Proving Temple's hypothesis for ¹A′, ³A′ and ³A″ in BHeH⁶⁺ (isosceles triangle with apex angle 120°, R = 1 bohr)

Two electrons move in the continuum around fixed nuclei: He and H are each a distance R from B, at an angle of 120°, where R = 1. In atomic units Ĥ = h₁ + h₂ + 1/r₁₂, with h = −∇²/2 − 2/r_He − 5/r_B − 1/r_H. Energies omit the nuclear repulsion, 5/1 + 10/1 + 2/1.732 ≈ 16.155. The point group is Cs, with He at (0.82, 0, 0), B at (−0.17, −0.13, 0) and H at (−0.78, 0.66, 0). In each of the sectors ¹A′ (totally symmetric), ³A′ and ³A″ (transforming like z), the levels are E₀ ≤ E₁ ≤ …, with each multiplet counted once. How much repulsion must a bound on E₁ keep for Temple's inequality to bound E₀?

Bounds are rounded outwards (lower ones and ρ down, upper ones up). Gaps and widths come from the printed numbers, and the gaps are rounded up.

For a normalized ψ of K symmetrized correlated Gaussians, λ = ⟨Ĥ⟩ is an upper bound and r = (Ĥ − λ)ψ is the residual. If λ < ρ ≤ E₁, then (Ĥ − E₀)(Ĥ − ρ) ≥ 0, which gives Temple's E₀ ≥ λ − ‖r‖²/(ρ − λ). Even with half its kinetic energy, h is certified to stay above −30. So with T the electrons' kinetic energy and any s > 0, Ĥ + c ≥ (T + s)/2 for c = 60 + s/2. Dividing the product by Ĥ + c discounts the residual's short wavelengths, and gives the weighted bound E₀ ≥ λ − μ(ρ + c)/(ρ − λ) for a certified μ ≥ 2⟨r|(T + s)⁻¹|r⟩. Both norms are rounded up far enough to cover the rounding of λ.

The states of h below −2.5 are counted by the eigenvalues above 1 of its Birman–Schwinger kernel. Expanding that in 1518 Sturmians, with a bound on the rest, shows that eigenvalue number 15 is at most 0.943, so there are only 14: 10×a′ + 4×a″. Gaussian orbitals |i⟩ approximate those, and 10×a′ + 4×a″ more, marked °, allow for correlation. Bounds on their residuals prove h ≥ Σ eᵢ|i⟩⟨i| − 2.5(1 − P), where P projects on all 28. These are the main ones used below, with their radius about the centre of charge, their mean inverse distance from each kind of centre (which shows where they sit) and their e:

orbital | √⟨r²⟩ | ⟨1/r_He⟩ | ⟨1/r_B⟩ | ⟨1/r_H⟩ | e
1a′ | 0.403 | 1.02 | 4.99 | 1.00 | −15.517
2a′ | 0.893 | 2.29 | 1.32 | 0.67 | −7.311
3a′ | 0.979 | 0.79 | 1.39 | 1.57 | −6.089
1a″ | 0.957 | 0.90 | 1.39 | 0.83 | −5.634
4a′ | 1.2 | 0.74 | 1.39 | 0.83 | −5.270
5a′ | 1.3 | 1.23 | 1.04 | 0.73 | −3.926
2a″ | 1.5 | 0.85 | 0.80 | 0.66 | −3.396
7a′ | 1.8 | 0.82 | 0.74 | 0.57 | −3.277
8a′ | 1.7 | 0.69 | 0.77 | 0.67 | −3.181
3a″ | 1.6 | 0.64 | 0.76 | 0.69 | −3.147
9a′ | 2.0 | 0.53 | 0.73 | 0.71 | −2.970
4a″ | 2.1 | 0.54 | 0.70 | 0.53 | −2.841
11a′° | 1.6 | 1.30 | 0.94 | 0.62 | −1.930
5a″° | 1.6 | 0.69 | 1.25 | 0.82 | −1.226
6a″° | 1.4 | 1.24 | 1.10 | 0.66 | −1.077
18a′° | 0.96 | 1.71 | 1.97 | 1.36 | −0.223
19a′° | 0.74 | 1.47 | 3.75 | 0.92 | 4.632

Without repulsion a configuration has its bare energy, the sum of its e. A state with an electron outside P is only known to lie above −15.517 − 2.5 = −18.017, a ceiling on every bound from these orbitals. Bazley's projection restores part of the repulsion: by Cauchy–Schwarz, 1/r₁₂ is at least the operator that is (Q r₁₂ Q)⁻¹ on a set Q of configurations and 0 elsewhere, so that replacement lowers every level. A bound is set either by an eigenvalue of the matrix inside Q or by something left outside. Q starts from the lowest two configurations. Each later step adds the lowest one outside if that holds the bound down, and otherwise the one that gains most at that step. The first few give a certificate: with their bare energies D on a diagonal and a rounded matrix M ≥ Q r₁₂ Q, completing squares in D + M⁻¹ − x leaves as many negative ones as there are eigenvalues below x. That is done with the exact M⁻¹ and shown rounded, without terms under 0.0005, and rounding M and x can leave it a little below the table's row for the same configurations. The conclusions use each table's last row, and not these short certificates. Each table also shows how far below λ the two bounds on E₀ fall with that ρ, rounded up.

¹A′ has 20·21/2 (a′⊗a′) + 8·9/2 (a″⊗a″) = 246 configurations. With K = 128 (15 s), λ = −28.0707553, ‖r‖² = 3.57, s = 20, c = 70 and μ = 1.12×10⁻⁵.

added to Q | its bare energy | ρ set by | ρ | ρ − λ | Temple gap | weighted gap
nothing |  | 1a′ 2a′ | −22.828 | 5.2427553 | 0.681 | 0.0001008
(1a′)² | −15.517 − 15.517 = −31.034 | 1a′ 2a′ | −22.828 | 5.2427553 | 0.681 | 0.0001008
1a′ 2a′ | −15.517 − 7.311 = −22.828 | Q's matrix | −21.780 | 6.2907553 | 0.568 | 0.0000859
1a′ 7a′ | −15.517 − 3.277 = −18.794 | Q's matrix | −21.756 | 6.3147553 | 0.566 | 0.0000856
1a′ 5a′ | −15.517 − 3.926 = −19.443 | Q's matrix | −21.737 | 6.3337553 | 0.564 | 0.0000854
1a′ 11a′° | −15.517 − 1.930 = −17.447 | Q's matrix | −21.715 | 6.3557553 | 0.562 | 0.0000851
1a′ 19a′° | −15.517 + 4.632 = −10.885 | Q's matrix | −21.694 | 6.3767553 | 0.560 | 0.0000849
all 246 |  | Q's matrix | −21.603 | 6.4677553 | 0.552 | 0.0000839

Dropping the repulsion already gives ρ > λ. For the first three, with x = −21.758:

rows of M | rows of M⁻¹, to four decimals | diagonal of D + M⁻¹ − x
0.440  −0.081  −0.033 | 2.3157  0.2065  0.0659 | −6.9603
−0.081  0.975  −0.209 | 0.2065  1.0700  0.1270 | 0.0000
−0.033  −0.209  1.815 | 0.0659  0.1270  0.5668 | 3.5308

The quadratic form is about −6.960(v₁ − 0.030v₂ − 0.009v₃)² + 3.531(v₃ + 0.037v₂)² + 0.0014v₂². Outside Q nothing is below 1a′ 3a′ at −21.606, so E₁ ≥ −21.758, against the table's −21.756.

³A′ has 20·19/2 (a′⊗a′) + 8·7/2 (a″⊗a″) = 218 configurations. With K = 256 (51 s), λ = −21.729555, ‖r‖² = 2.84, s = 20, c = 70 and μ = 1.90×10⁻⁵.

added to Q | its bare energy | ρ set by | ρ | ρ − λ | Temple gap | weighted gap
nothing |  | 1a′ 3a′ | −21.606 | 0.123555 | 23.0 | 0.007442
1a′ 2a′ | −15.517 − 7.311 = −22.828 | 1a′ 3a′ | −21.606 | 0.123555 | 23.0 | 0.007442
1a′ 3a′ | −15.517 − 6.089 = −21.606 | 1a′ 4a′ | −20.787 | 0.942555 | 3.02 | 0.000993
1a′ 4a′ | −15.517 − 5.270 = −20.787 | Q's matrix | −20.602 | 1.127555 | 2.52 | 0.000833
1a′ 9a′ | −15.517 − 2.970 = −18.487 | Q's matrix | −20.578 | 1.151555 | 2.47 | 0.000816
1a′ 18a′° | −15.517 − 0.223 = −15.740 | Q's matrix | −20.568 | 1.161555 | 2.45 | 0.000809
1a′ 8a′ | −15.517 − 3.181 = −18.698 | Q's matrix | −20.560 | 1.169555 | 2.43 | 0.000804
all 218 |  | Q's matrix | −20.482 | 1.247555 | 2.28 | 0.000755

Dropping the repulsion already gives ρ > λ. For the first three, with x = −20.604:

rows of M | rows of M⁻¹, to four decimals | diagonal of D + M⁻¹ − x
1.025  −0.017  −0.049 | 0.9780  0.0146  0.0446 | −1.2460
−0.017  0.997  0.047 | 0.0146  1.0053  −0.0440 | 0.0033
−0.049  0.047  1.058 | 0.0446  −0.0440  0.9492 | 0.7662

The quadratic form is about −1.246(v₁ − 0.012v₂ − 0.036v₃)² + 0.768(v₃ − 0.057v₂)² + 0.0010v₂². Outside Q nothing is below 1a′ 5a′ at −19.443, so E₁ ≥ −20.604, against the table's −20.602.

³A″ has 20·8 (a′⊗a″) = 160 configurations. With K = 256 (81 s), λ = −19.972337, ‖r‖² = 2.04, s = 20, c = 70 and μ = 2.26×10⁻⁵.

added to Q | its bare energy | ρ set by | ρ | ρ − λ | Temple gap | weighted gap
nothing |  | 1a′ 2a″ | −18.913 | 1.059337 | 1.93 | 0.001090
1a′ 1a″ | −15.517 − 5.634 = −21.151 | 1a′ 2a″ | −18.913 | 1.059337 | 1.93 | 0.001090
1a′ 2a″ | −15.517 − 3.396 = −18.913 | 1a′ 3a″ | −18.664 | 1.308337 | 1.56 | 0.000887
1a′ 3a″ | −15.517 − 3.147 = −18.664 | 1a′ 4a″ | −18.358 | 1.614337 | 1.27 | 0.000723
1a′ 4a″ | −15.517 − 2.841 = −18.358 | Q's matrix | −18.240 | 1.732337 | 1.18 | 0.000676
1a′ 5a″° | −15.517 − 1.226 = −16.743 | Q's matrix | −18.216 | 1.756337 | 1.17 | 0.000667
1a′ 6a″° | −15.517 − 1.077 = −16.594 | Q's matrix | −18.191 | 1.781337 | 1.15 | 0.000658
all 160 |  | Q's matrix | −18.180 | 1.792337 | 1.14 | 0.000654

Dropping the repulsion already gives ρ > λ. For the first three, with x = −18.241:

rows of M | rows of M⁻¹, to four decimals | diagonal of D + M⁻¹ − x
0.971  −0.087  −0.094 | 1.0412  0.0600  0.0613 | −1.8688
−0.087  1.498  0.012 | 0.0600  0.6711  −0.0015 | −0.0009
−0.094  0.012  1.584 | 0.0613  −0.0015  0.6350 | 0.2120

The quadratic form is about −1.869(v₁ − 0.032v₂ − 0.033v₃)² + 0.214(v₃ + 0.002v₂)² + 0.0010v₂². Outside Q nothing is below 1a′ 4a″ at −18.358, so E₁ ≥ −18.358.

Below, E₀ is enclosed by λ and the smallest gap. Separate Ritz calculations bound E₁ from above. The width of E₀'s enclosure is given relative to the ionization energy (the ion's ground energy, from a separate trial function, less this level's upper bound: −15.514 + 28.070 = 12.556 for ¹A′, −15.514 + 21.729 = 6.215 for ³A′, −15.514 + 19.972 = 4.458 for ³A″).

sector | leading configurations of E₀ → E₁ (uncertified) | E₀ | width | E₁ | E₁ − E₀
¹A′ | (1a′)² (98%) → 1a′ 2a′ (98%) | [−28.0708392, −28.0707553] | 0.00067% | [−21.603, −21.554] | [6.467, 6.517]
³A′ | 1a′ 2a′ (99%) → 1a′ 3a′ (98%) | [−21.730310, −21.729555] | 0.012% | [−20.482, −20.460] | [1.247, 1.271]
³A″ | 1a′ 1a″ (98%) → 1a′ 2a″ (99%) | [−19.972991, −19.972337] | 0.015% | [−18.18, −18.142] | [1.792, 1.831]

The second Ritz value of ψ's Gaussians, −21.498 in ¹A′, −20.396 in ³A′ and −18.128 in ³A″, is above E₁ and would be a false ρ. The lowest triplet is ³A′, as the same methods give ³A″ ≥ −19.972991.